Ground-state bootstrap of two coupled Kerr oscillators with three-photon driving

Bosonic modes a and b have, with no cut-off on the number of quanta,
  H = a†²a² + (a†³ + a³) + b†²b² + (b†³ + b³) + 0.25(a†b + b†a).
Bound its lowest eigenvalue E₀ on both sides.

Bounds, including derived ones, are rounded outwards (lower ones down, upper ones up). Widths and growth factors come from the printed numbers, and keep two significant digits.

H conserves a†a + b†b modulo 3. Means are taken in a ground state, averaged over all phase rotations that fix H, (a, b) → (b, a) and complex conjugation, so they are real. The equations of motion are
  [a, H] = 2a†a² + 3a†² + 0.25b
  [b, H] = 2b†b² + 3b†² + 0.25a
Stationarity, ⟨[O, H]⟩ = 0, gives
  O = a³: 6⟨a†a⁴⟩ + 9⟨a†²a²⟩ + 6⟨a³⟩ + 0.75⟨a²b⟩ + 18⟨a†a⟩ + 6 = 0
  O = b³: 6⟨b†b⁴⟩ + 9⟨b†²b²⟩ + 0.75⟨ab²⟩ + 6⟨b³⟩ + 18⟨b†b⟩ + 6 = 0
No operator lowers the ground energy, so ⟨O†[H, O]⟩ ≥ 0:
  O = a: −2⟨a†²a²⟩ − 3⟨a³⟩ − 0.25⟨b†a⟩ ≥ 0
  O = a†: 2⟨a†²a²⟩ + 3⟨a³⟩ + 4⟨a†a⟩ + 0.25⟨b†a⟩ ≥ 0
  O = a†a: −9⟨a³⟩ − 0.25⟨b†a⟩ ≥ 0
  O = a†b: 2⟨a†²b†a²b⟩ − 2⟨a†b†²ab²⟩ + 3⟨b†a³b⟩ − 3⟨a†ab³⟩ − 0.25⟨a†b†a²⟩ + 4⟨a†b†ab⟩ + 0.25⟨b†²ab⟩ − 2⟨b†²b²⟩ − 3⟨b³⟩ − 0.25⟨b†a⟩ ≥ 0

For a short certificate, H equals −9 + Σ v†Gv, where the positive pivots of G's Gaussian elimination show that it is a sum of squares:
  v = (b†b, b†a, a†a, 1), G = [0.247, −0.0223, −0.02115, −0.8085; −0.0223, 0.0254, −0.0646, 0.3393; −0.02115, −0.0646, 0.217, −0.7762; −0.8085, 0.3393, −0.7762, 6.32], pivots ≈ 0.25, 0.023, 0.026, 0.34
    v†Gv = 0.217a†²a² − 0.0646(a†²ab + a†b†a²) − 0.0169a†b†ab − 0.0223(a†b†b² + b†²ab) + 0.247b†²b² − 1.31a†a + 0.317(a†b + b†a) − 1.37b†b + 6.32
  v = (b², ab, a², b†, a†), G = [0.753, 0.0223, 0, 1, −0.008; 0.0223, 0.0169, 0.0646, 0.008, 0.0661; 0, 0.0646, 0.783, −0.0661, 1; 1, 0.008, −0.0661, 1.37, −0.067; −0.008, 0.0661, 1, −0.067, 1.31], pivots ≈ 0.75, 0.016, 0.53, 0.012, 0.0075
    v†Gv = 0.783a†²a² + 0.0646(a†²ab + a†b†a²) + 0.0169a†b†ab + 0.0223(a†b†b² + b†²ab) + 0.753b†²b² + (a†³ + a³) + (b†³ + b³) + 1.31a†a − 0.067(a†b + b†a) + 1.37b†b + 2.68
So E₀ ≥ −9.

By themselves, squares O†O with O above degree 2 add nothing, since their leading terms can't cancel. They count in the rows that impose both ⟨O†O⟩ ≥ 0 and ⟨O†[H, O]⟩ ≥ 0. The table has the least and greatest ⟨H⟩ that the constraints allow, for all O up to a degree, from exactly checked semidefinite duals. The width between them is relative to 1.76, the best upper bound's gain over the best coherent state, whose energy is about −3.969.

constraints | free moments | lower | upper | width | seconds
squares only | 8 | −8.23 | none | — | 0.05
both, degree 2 | 14 | −8.23 | −1.45 | 3.9 | 0.1
both, degree 3 | 32 | −6.53 | −2.70 | 2.2 | 0.2
both, degree 4 | 57 | −5.748 | −4.23 | 0.86 | 1
both, degree 5 | 85 | −5.728659 | −5.43 | 0.17 | 4
both, degree 6 | 130 | −5.72858025 | −5.72764 | 5.3×10⁻⁴ | 31

A trial state with 30 oscillator states a mode gives E₀ ≤ −5.72858023. With constraints left out at degree 5, each bound's distance from the opposite end of the best interval, [−5.72858025, −5.72858023], grows by the factor in brackets:

restriction | lower | upper
O above degree 2 only annihilates | −8.04 (×29000) | −2.58 (×11)
O above degree 2 has at most one creation operator | −6.16 (×5500) | −3.92 (×6.1)
no O above degree 2 mixes modes | −5.817 (×1100) | −4.10 (×5.5)
⟨O†[H, O]⟩ ≥ 0 only to degree 4, stationarity kept | −5.72897 (×4.9) | −5.09 (×2.1)
⟨O†O⟩ only to degree 4 | −5.7362 (×97) | −5.04 (×2.3)

With ⟨H⟩ at most the trial state's energy, the constraints bound other means, beside uncertified values.

mean of | certified at degree 5 | an optimum with squares only
a†a | [2.01810, 2.01907] | 3.27
a†²a² | [5.1525, 5.1549] | 7.77
a†b + b†a | [−1.9474, −1.9447] | −3.20
a†b†ab | [4.0435, 4.0471] | 10.89

The best coherent state, rounded to a = 0.8 − 1.3i and b = −1.5, gives E₀ ≤ −3.946. The ratio ⟨a†²a²⟩/⟨a†a⟩² is in [1.2639, 1.2658], so the quanta are bunched. The covariance of a†a and b†b is negative, in [−0.0332, −0.0256].